Choosing moments to bound the energy of a seven-site cluster with 12 bonds in the Hubbard model

The seven sites have one orbital each, and the 12 bonds are 1–2–…–7, 1–7, 2–7, 3–5, 3–6, 4–6 and 5–7. The Hamiltonian is H = −t Σ hᵢⱼ + U Σ nᵢ↑nᵢ↓, where hᵢⱼ = Σσ (c†ᵢσ cⱼσ + h.c.) hops along a bond. Here t = 1 and U = 8, so energies are in units of t.

E₀ is the lowest energy of this finite lattice model with six electrons. Which of 10 families of constraints raise a lower bound on it most cheaply?

Bounds are rounded outwards (lower ones down, upper ones up), and in the table of candidates, shares between 1.5% and 2% are rounded down. Unless stated otherwise, gaps and percentages come from the printed numbers.

The one-electron levels are −3.603, −1.605, −0.151, 0.725, 1, 1.441 and 2.194, so six free electrons close a shell below a gap of 0.876, at a total of −10.72. With the interaction, the best determinant found, which breaks spin symmetry with |n↑ − n↓| up to 0.92, gives E₀ ≤ −4.027, and a Lanczos vector of spin 0 over 1225 determinants gives E₀ ≤ −5.406. Their difference, 1.379, serves as the correlation energy.

A ground state makes the matrix ⟨A†B⟩ positive semidefinite for A, B in any list of operators, and has ⟨A†(Σnᵢ − 6)⟩ = 0, so the least ⟨H⟩ under these conditions is a lower bound. The first list has 1, cᵢσ, nᵢ, nᵢ↑nᵢ↓, cᵢ↑cᵢ↓, the spins Sᵢ and their adjoints. Averaging over spin rotations and the symmetry (5↔6) leaves 123 unknown moments, and the bound is −10.629. No state has the optimal moments found. They make site 3 empty, single and double with probabilities p₀ = 0.000, p₁ = 1.000 and p₂ = 0.000, for which Cauchy–Schwarz limits √(⟨h₂₃⟩² + ⟨h₃₄⟩² + ⟨h₃₅⟩² + ⟨h₃₆⟩²) to √(8p₁)(√p₀ + √p₂) = 0.00, yet they have √(1.174² + 1.452² + 0.201² + 0.201²) = 1.89.

At site 2 the equations of motion are
  [c₂↑, H] = −c₁↑ − c₃↑ − c₇↑ + 8n₂↓c₂↑,
  [n₂↓c₂↑, H] = 8n₂↓c₂↑ − (n₂↓c₁↑ − S⁻₂c₁↓ + c†₁↓c₂↑c₂↓) − (n₂↓c₃↑ − S⁻₂c₃↓ + c†₃↓c₂↑c₂↓) − (n₂↓c₇↑ − S⁻₂c₇↓ + c†₇↓c₂↑c₂↓).
They suggest some of these 10 candidates, each taken together with adjoints, spin-rotated images and i ↔ j:
- Hubbard operators: nᵢ↓cᵢ↑ on the 7 sites
- spin-flip hops: c†ᵢ↑cⱼ↓ on the 12 bonds
- singlet pairs: cᵢ↑cⱼ↓ − cᵢ↓cⱼ↑ on the 12 bonds
- spin-dressed electrons: Sᶻᵢcⱼ↑ + S⁻ᵢcⱼ↓ on the 12 bonds
- pair-dressed holes: c†ⱼ↓cᵢ↑cᵢ↓ on the 12 bonds
- electron triples: cᵢ↑cᵢ↓cⱼ↑ on the 12 bonds
- spin twists: Sᵢ×Sⱼ on the 12 bonds
- distant spin dressings: Sᶻᵢcₖ↑ + S⁻ᵢcₖ↓ on the 8 pairs i, k two bonds apart
- distant hops: c†ᵢσ cₖσ′ on the 8 pairs i, k two bonds apart
- three-site density matrices: ρ ⪰ 0 on the 19 connected triples

Each round tries every candidate left. The table gives the share of the remaining gap that it closes, and in brackets the moments that it adds. Of those that close at least 2% and a third of the round's largest share, the best per added moment is kept. A row ends when its family is kept. We stop after six rounds. Figures for sets whose bounds aren't printed use unrounded values.

candidate | round 1 | round 2 | round 3 | round 4 | round 5 | round 6
Hubbard operators | 77% (47)
spin-flip hops | 1% (136) | 0% (119) | 1% (91) | 0.1% (79) | 0% (39) | 0% (39)
singlet pairs | 45% (99) | 11% (82) | 0% (82) | 0% (82) | 1.9% (34) | 4% (34)
spin-dressed electrons | 0% (239) | 72% (267)
pair-dressed holes | 43% (213) | 9% (271) | 13% (406) | 12% (472) | 16% (327)
electron triples | 0% (221) | 0% (203) | 0.4% (183) | 0.4% (183) | 2% (78) | 3% (64)
spin twists | 0% (37) | 0% (37) | 0.5% (37) | 0% (37) | 0% (17) | 0% (17)
distant spin dressings | 0% (134) | 26% (168) | 34% (276)
distant hops | 4% (153) | 0% (141) | 5% (107) | 1% (85) | <0.1% (77) | 0% (77)
three-site density matrices | 67% (850) | 55% (806) | 36% (661) | 33% (629)

round | added | moments | largest block | seconds for the kept set | E₀ ≥ | gap/correlation energy
1 | Hubbard operators | 170 | 12 | 0.04 | −6.600 | 87%
2 | spin-dressed electrons | 437 | 29 | 0.1 | −5.738 | 24%
3 | distant spin dressings | 713 | 41 | 0.3 | −5.626 | 16%
4 | three-site density matrices | 1342 | 41 | 1.8 | −5.553 | 11%
5 | pair-dressed holes | 1669 | 58 | 2.9 | −5.529 | 8.9%
6 | singlet pairs | 1703 | 58 | 3.3 | −5.524 | 8.6%

The spin-dressed electrons work together with the Hubbard operators: they raise the bound by under 0.001 in round 1, but by 0.862 in round 2. Once the Hubbard operators are in, the gain from three-site density matrices falls from 3.489 to 0.659. Leaving one family out of the final set multiplies its gap by 4.9 (Hubbard operators), 2.7 (spin-dressed electrons), 1.49 (distant spin dressings), 1.53 (three-site density matrices), 1.22 (pair-dressed holes) and 1.04 (singlet pairs).

Here are some uncertified moments of the optima found, beside the symmetry-averaged trial state's. Spin correlations are left out where the energy needn't fix them yet.

moment | round 1 | round 2 | round 6 | trial state
⟨n₁⟩ | 0.909 | 0.903 | 0.891 | 0.881
⟨n₂⟩ | 0.832 | 0.872 | 0.867 | 0.866
⟨n₃⟩ | 0.807 | 0.878 | 0.888 | 0.900
⟨n₄⟩ | 0.851 | 0.908 | 0.924 | 0.935
⟨n₅⟩ | 0.903 | 0.805 | 0.810 | 0.811
⟨n₁↑n₁↓⟩ | 0.028 | 0.029 | 0.031 | 0.031
⟨n₂↑n₂↓⟩ | 0.025 | 0.034 | 0.035 | 0.035
⟨n₃↑n₃↓⟩ | 0.026 | 0.034 | 0.035 | 0.035
⟨n₄↑n₄↓⟩ | 0.029 | 0.030 | 0.032 | 0.032
⟨n₅↑n₅↓⟩ | 0.037 | 0.030 | 0.032 | 0.032
⟨h₁₂⟩ | 0.896 | 0.923 | 0.950 | 0.995
⟨h₁₇⟩ | 0.816 | 0.742 | 0.741 | 0.739
⟨h₂₃⟩ | 0.767 | 0.676 | 0.566 | 0.477
⟨h₂₇⟩ | 0.641 | 0.523 | 0.559 | 0.552
⟨h₃₄⟩ | 0.710 | 0.807 | 0.883 | 0.930
⟨S₁·S₂⟩ | – | −0.433 | −0.448 | −0.479
⟨S₁·S₇⟩ | – | −0.229 | −0.193 | −0.179
⟨S₂·S₃⟩ | – | −0.150 | −0.100 | −0.056
⟨S₂·S₇⟩ | – | −0.044 | −0.034 | −0.009

The mean occupations per one-electron orbital, each rounded on its own, are:

level | round 1 | round 2 | round 6 | trial state
−3.603 | 1.893 | 1.749 | 1.739 | 1.720
−1.605 | 1.631 | 1.589 | 1.588 | 1.590
−0.151 | 1.009 | 1.280 | 1.276 | 1.305
0.725 | 0.656 | 0.647 | 0.600 | 0.560
1.000 | 0.665 | 0.332 | 0.311 | 0.280
1.441 | 0.144 | 0.270 | 0.329 | 0.368
2.194 | 0.003 | 0.133 | 0.156 | 0.178

With the multipliers checked in interval arithmetic, the families kept give −5.524 ≤ E₀ ≤ −5.406. For other values of U, here is the bracket with the first list and Hubbard operators, and the share of it that one more family closes.

U | −8 | −2 | 1 | 2 | 4 | 16
E₀ ≤ | −27.489 | −13.886 | −9.444 | −8.390 | −6.904 | −4.303
E₀ ≥ | −28.456 | −14.166 | −9.557 | −8.758 | −7.730 | −5.534
spin-flip hops | 0% | 0% | 0% | 0% | 0% | 0%
singlet pairs | 0% | 0% | 0% | 0% | 6% | 5%
spin-dressed electrons | 15% | 49% | 78% | 76% | 74% | 71%
pair-dressed holes | 17% | 28% | 21% | 12% | 8% | 8%
electron triples | 0% | 0% | 0% | 0% | 0% | 0.3%
spin twists | 0% | 0% | 0% | 0% | 0% | 0%
distant spin dressings | 4% | 12% | 21% | 17% | 18% | 31%
distant hops | 0% | 0% | 0% | 0% | 0% | 0%
three-site density matrices | 50% | 34% | 29% | 41% | 48% | 65%